Two-sided bounds for a Dirac particle in the cut-off Coulomb potential

In the continuum in three dimensions (ħ = c = 1, unit mass), the radial Dirac equations are G′ + κG/r = (1 + E − V)F and F′ − κF/r = (1 − E + V)G, with V = −0.8/(r + 10). Bound the lowest level above −1 for κ = −1 (1s1/2), κ = −2 (2p3/2) and κ = 1 (2p1/2). Errors are relative to the binding energy 1 − E.

Bounds are rounded outwards (lower ones down, upper ones up). Errors come from the printed numbers.

Eliminating F shows that Q = ∫[(G′ + κG/r)²/(1 + E − V) + (1 − E + V)G²] dr vanishes on an eigenfunction. Its denominator is positive for E > −1, as V ≤ 0. Completing the square with any guess y(r) for −F/G gives Q ≥ ∫(1 + y²)(L − E)G² dr, where L = V + (1 − y² + y′ − 2κy/r)/(1 + y²). So E ≥ inf L. Since Q falls as E rises, any G with Q < 0 at a trial energy under 1 puts a level below it (Talman's minimax). Averages are taken in G². From a simple start, and with coefficients from convex optimization, each step adds the term that does best and can be rounded and proved in interval arithmetic, with near ties going to the shorter formula. A few of the others, picked by rank, are compared with it, using unrounded and uncertified optima. The tables give L at a few radii, the lower bound's error, and the time to round and prove it. Errors are measured from the middle of a validated node count's interval.

Take κ = −1 (1s1/2). As V ≥ −0.8/r, E ≥ √(1 − 0.8²) ≥ 0.600 (1120%).
1. With y = 0.07, L = V + (0.9951 + 0.14/r)/1.0049 ≥ 0.963, tightest at r ≈ 7.2.
2. Adding r e^(−0.05r) removes 92% of the error. That gain would be 96% as large with r/(400 + r²) and 37% with r/√(2500 + r²). With y = 0.012 + 0.00956r e^(−0.05r), y′ + 2y/r = 0.024/r + 0.000478(60 − r)e^(−0.05r) and L ≥ 0.96696, tightest at r ≈ 4.0 and 13.
3. Adding 1/(5 + r) removes 37% of the error. That gain would be 73% as large with r e^(−r) and 24% with r/(0.5 + r). With y = 0.05 + 0.0059r e^(−0.05r) − 0.248/(5 + r), y′ + 2y/r = 0.1/r + 0.000295(60 − r)e^(−0.05r) − 0.248(10 + r)/(r(5 + r)²) and L ≥ 0.96709, tightest at r ≈ 2.8 and 11.
4. Adding 1/(20 + r) removes 79% of the error. That gain would be 95% as large with r/(50 + r) and 16% with r/(400 + r²). With y = 0.117 + 0.0018r e^(−0.05r) − 0.306/(5 + r) − 1.1153/(20 + r), y′ + 2y/r = 0.234/r + 0.00009(60 − r)e^(−0.05r) − 0.306(10 + r)/(r(5 + r)²) − 1.1153(40 + r)/(r(20 + r)²) and L ≥ 0.967262, tightest at r ≈ 5.8 and 15.
A node count gives 0.9673084 < E < 0.9673085.
step | L(2) | L(5.2) | L(9.4) | L(15) | L(20) | error | time
1 | 0.9932 | 0.9644 | 0.9638 | 0.9675 | 0.9705 | 13% | 20 ms
2 | 0.96867 | 0.96706 | 0.96710 | 0.96705 | 0.96804 | 1.1% | 70 ms
3 | 0.96715 | 0.96718 | 0.96713 | 0.96730 | 0.96817 | 0.67% | 90 ms
4 | 0.967837 | 0.967266 | 0.967282 | 0.967263 | 0.967337 | 0.14% | 0.2 s
G = r e^(−0.14r) has ⟨V⟩ ≈ −0.0417856 and ⟨0.14²/(1.96797 − V)⟩ ≈ 0.0097527, whose sum is below −0.03203, so E ≤ 0.96797 (2.0%). G = r e^(−0.185√(r² + 64)) has ⟨V⟩ ≈ −0.04206719 and ⟨(0.185r/√(64 + r²))²/(1.967319 − V)⟩ ≈ 0.00938566, whose sum is below −0.032681, so E ≤ 0.967319 (0.032%). The Schrödinger equation gives about 0.9673324, rest mass included, which these bounds exclude even without the node count.

Take κ = −2 (2p3/2). As V ≥ −0.8/r, E ≥ √(1 − (0.8/2)²) ≥ 0.9165 (288%).
1. With y = 0.07, L = V + (0.9951 + 0.28/r)/1.0049 ≥ 0.9768, tightest at r ≈ 14.
2. Adding 1/(10 + r) removes 96% of the error. That gain would be 97% as large with e^(−0.1r). With y = 0.10448 − 0.98/(10 + r), y′ + 4y/r = 0.41792/r − 0.98(40 + 3r)/(r(10 + r)²) and L ≥ 0.9784, tightest at r ≈ 13 and ∞.
3. Adding 1/(20 + r) removes 94% of the error. That gain would be 99% as large with r/√(100 + r²). With y = 0.1035 − 1.153/(10 + r) + 0.27233/(20 + r), y′ + 4y/r = 0.414/r − 1.153(40 + 3r)/(r(10 + r)²) + 0.27233(80 + 3r)/(r(20 + r)²) and L ≥ 0.9784605, tightest at r ≈ 8.8 and 22.
A node count gives 0.97846407 < E < 0.97846408.
step | L(5) | L(11) | L(17) | L(25) | L(40) | error | time
1 | 0.9926 | 0.9775 | 0.9770 | 0.9785 | 0.9812 | 7.7% | 10 ms
2 | 0.979225 | 0.978410 | 0.978422 | 0.978473 | 0.978510 | 0.30% | 70 ms
3 | 0.9785153 | 0.9784619 | 0.9784617 | 0.9784614 | 0.9784805 | 0.017% | 0.2 s
G = r² e^(−0.13r) has ⟨V⟩ ≈ −0.0297057 and ⟨0.13²/(1.97871 − V)⟩ ≈ 0.0084147, whose sum is below −0.02129, so E ≤ 0.97871 (1.1%). G = r² e^(−0.17√(r² + 144)) has ⟨V⟩ ≈ −0.030670208 and ⟨(0.17r/√(144 + r²))²/(1.9784676 − V)⟩ ≈ 0.009137787, whose sum is below −0.0215324, so E ≤ 0.9784676 (0.016%).

Take κ = 1 (2p1/2).
1. With y = −1.45/r + 0.07, y′ − 2y/r = 4.35/r² − 0.14/r and L ≥ 0.9765, tightest at r ≈ 15.
2. Adding 1/(5 + r) removes 97% of the error. That gain would be 99.8% as large with r/(10 + r). With y = −1.3/r + 0.1 − 0.941/(5 + r), y′ − 2y/r = 3.9/r² − 0.2/r + 0.941(10 + 3r)/(r(5 + r)²) and L ≥ 0.978332, tightest at r ≈ 6.7 and 18.
3. Adding r/(10 + r) removes 98% of the error. That gain would be 93% as large with e^(−0.05r). With y = −1.451/r + 0.0155 − 0.12123/(5 + r) + 0.089023r/(10 + r), y′ − 2y/r = 4.353/r² − 0.031/r + 0.12123(10 + 3r)/(r(5 + r)²) − 0.178046(5 + r)/(10 + r)² and L ≥ 0.9783858, tightest at r ≈ 5.6 and 18.
A node count gives 0.97838692 < E < 0.97838693.
step | L(5) | L(11) | L(17) | L(25) | L(40) | error | time
1 | 0.9936 | 0.9774 | 0.9767 | 0.9782 | 0.9809 | 8.7% | 60 ms
2 | 0.978526 | 0.978369 | 0.978333 | 0.978384 | 0.978618 | 0.25% | 90 ms
3 | 0.9783866 | 0.9783871 | 0.9783859 | 0.9783865 | 0.9783881 | 0.0052% | 0.3 s
G = r² e^(−0.14r) has ⟨V⟩ ≈ −0.0310333 and ⟨(3/r − 0.14)²/(1.97864 − V)⟩ ≈ 0.0096648, whose sum is below −0.02136, so E ≤ 0.97864 (1.2%). G = r² e^(−0.171√(r² + 144)) has ⟨V⟩ ≈ −0.030751159 and ⟨(3/r − 0.171r/√(144 + r²))²/(1.978391 − V)⟩ ≈ 0.009142082, whose sum is below −0.021609, so E ≤ 0.978391 (0.019%).

Without the node counts, the best bounds above put E(−2) − E(−1) between 0.011141 and 0.011206, and E(1) − E(−2) between −0.000082 and −0.000069, which fixes the sign of this spin–orbit splitting.